Glauber dynamics of a lattice gas on the two-leg ladder

Every site of the two-leg ladder (each site has 2 leg bonds and 1 rung bond) has a particle (●) or none (○). A configuration's weight has a factor 1/3 per leg bond with both ends occupied, 3 per rung bond with both ends occupied and 1/5 per particle. At rate 1 each site is redrawn given the rest. Bound the generator's least nonzero decay rate Δ, for all large periodic systems whose length is a multiple of 6 cells.

All bounds and ranges are rounded outwards (lower limits down, upper ones up). The percentage width comes from the printed bounds.

Dobrushin's bound. A one-site difference between two coupled copies heals at rate 1. It spreads to a neighbour no faster than its influence, the total variation by which it changes that neighbour's law. So Δ ≥ 1 − Σ influence. Throughout, outside neighbours are treated as independent, even if shared or adjacent, which only adds cases. A site's law, as one neighbour (the partner) changes, with one row for each value of its odds:
other neighbours | odds ●:○ without the partner | P(●) if the partner is ●, ○ | influence
leg bond:
leg ●, rung ● | 1:5 | 1/16, 1/6 | 5/48
leg ●, rung ○ | 1:15 | 1/46, 1/16 | 15/368
leg ○, rung ● | 3:5 | 1/6, 3/8 | 5/24
rung bond:
leg ●● | 1:45 | 1/16, 1/46 | 15/368
leg ●○ | 1:15 | 1/6, 1/16 | 5/48
leg ○○ | 1:5 | 3/8, 1/6 | 5/24
Here 1 − (2·5/24 + 1·5/24) gives Δ ≥ 3/8.

Pairs. Minus the generator is a sum H of projectors hₓ = 1 − (conditional average over site x), which commute unless adjacent, so H² ≥ H + Σ{h,h′} over bonds. Also {h,h′} ≥ −c(h + h′), with c the two sites' maximal correlation given the rest. The largest distinct values:
bond | their odds without each other | joint weights | c²
leg | 3:5, 3:5 | [[3,15], [15,25]] | 150²/(18·40·18·40) = 25/576
rung | 1:5, 1:5 | [[3,5], [5,25]] | 50²/(8·30·8·30) = 25/576
So the largest c on each bond equals the largest influence, and this gains nothing on Dobrushin.

The coefficient of h may depend on the other sites, which h leaves alone. An exact check shows {h,h′} + ah + a′h′ ≥ 0 with these a, listed by the site's odds without its partner, for partner ●, ○:
leg bond: 1:5 → 0.24, 0.1; 1:15 → 0.19, 0.04; 3:5 → 0.39, 0.17
rung bond: 1:45 → −0.03, 0.08; 1:15 → −0.03, 0.17; 1:5 → 0.12, 0.26
Over its bonds, a site's a add up to 2·0.24 − 0.03 = 0.45 amid leg ●●, rung ●; 0.1 + 0.39 − 0.03 = 0.46 amid leg ●○, rung ●; 2·0.19 + 0.08 = 0.46 amid leg ●●, rung ○; 0.24 + 0.04 + 0.17 = 0.45 amid leg ●○, rung ○; 2·0.17 + 0.12 = 0.46 amid leg ○○, rung ●; 2·0.1 + 0.26 = 0.46 amid leg ○○, rung ○. The largest possible sum is 0.46, so Δ ≥ 0.54.

Clusters. A semidefinite program shares the products in H² among the bonds and the connected sets of k sites, so that each set's Σb{h,h′} + Σah is ≥ 0 for every boundary. Then Δ ≥ 1 − Σa, summed over the sets that contain a site.
k | shapes | boundary cases | Δ ≥ (each a constant) | Δ ≥ (each a depends on the neighbours) | unknowns in the latter | seconds
2 | 2 | 12 | 0.374 | 0.557 | 12 | 0.02
3 | 2 | 42 | 0.484 | 0.577 | 49 | 0.07
4 | 5 | 115 | 0.569 | 0.593 | 115 | 0.9
5 | 6 | 318 | 0.585 | 0.5971 | 248 | 15
Without the positive products of non-neighbours, k = 5 gives 0.589.

Upper bound. Δ ≤ ⟨H²⟩/⟨H⟩ for any test function. Take Σεₓuₓ, with u = 1, 0 on ●, ○ and ε changing sign across leg bonds only. With dₓ = hₓuₓ, the ratio is 1 + 2Σ_bonds Re(ε*ε′)⟨dd′⟩/Σ_sites |ε|²⟨d²⟩. Each average lies between its extremes over all boundary conditions of a surrounding patch:
patch | ⟨d²⟩ | ⟨dd′⟩ leg | ⟨dd′⟩ rung | Δ ≤
6 sites (0.01 s) | 0.124 to 0.148 | 0.0094 to 0.016 | −0.0292 to −0.022 | 0.725
10 sites (0.01 s) | 0.126 to 0.13 | 0.0134 to 0.0146 | −0.0234 to −0.0225 | 0.621
14 sites (0.02 s) | 0.1286 to 0.1291 | 0.0136 to 0.0138 | −0.0234 to −0.0232 | 0.610
20 sites (0.4 s) | 0.12867 to 0.12871 | 0.013717 to 0.013723 | −0.02324 to −0.023231 | 0.6064
Per cell, the last is 1 + (−4·0.013717 − 2·0.023231)/(2·0.12871). So 0.5971 ≤ Δ ≤ 0.6064, a width of 1.5% of the upper bound.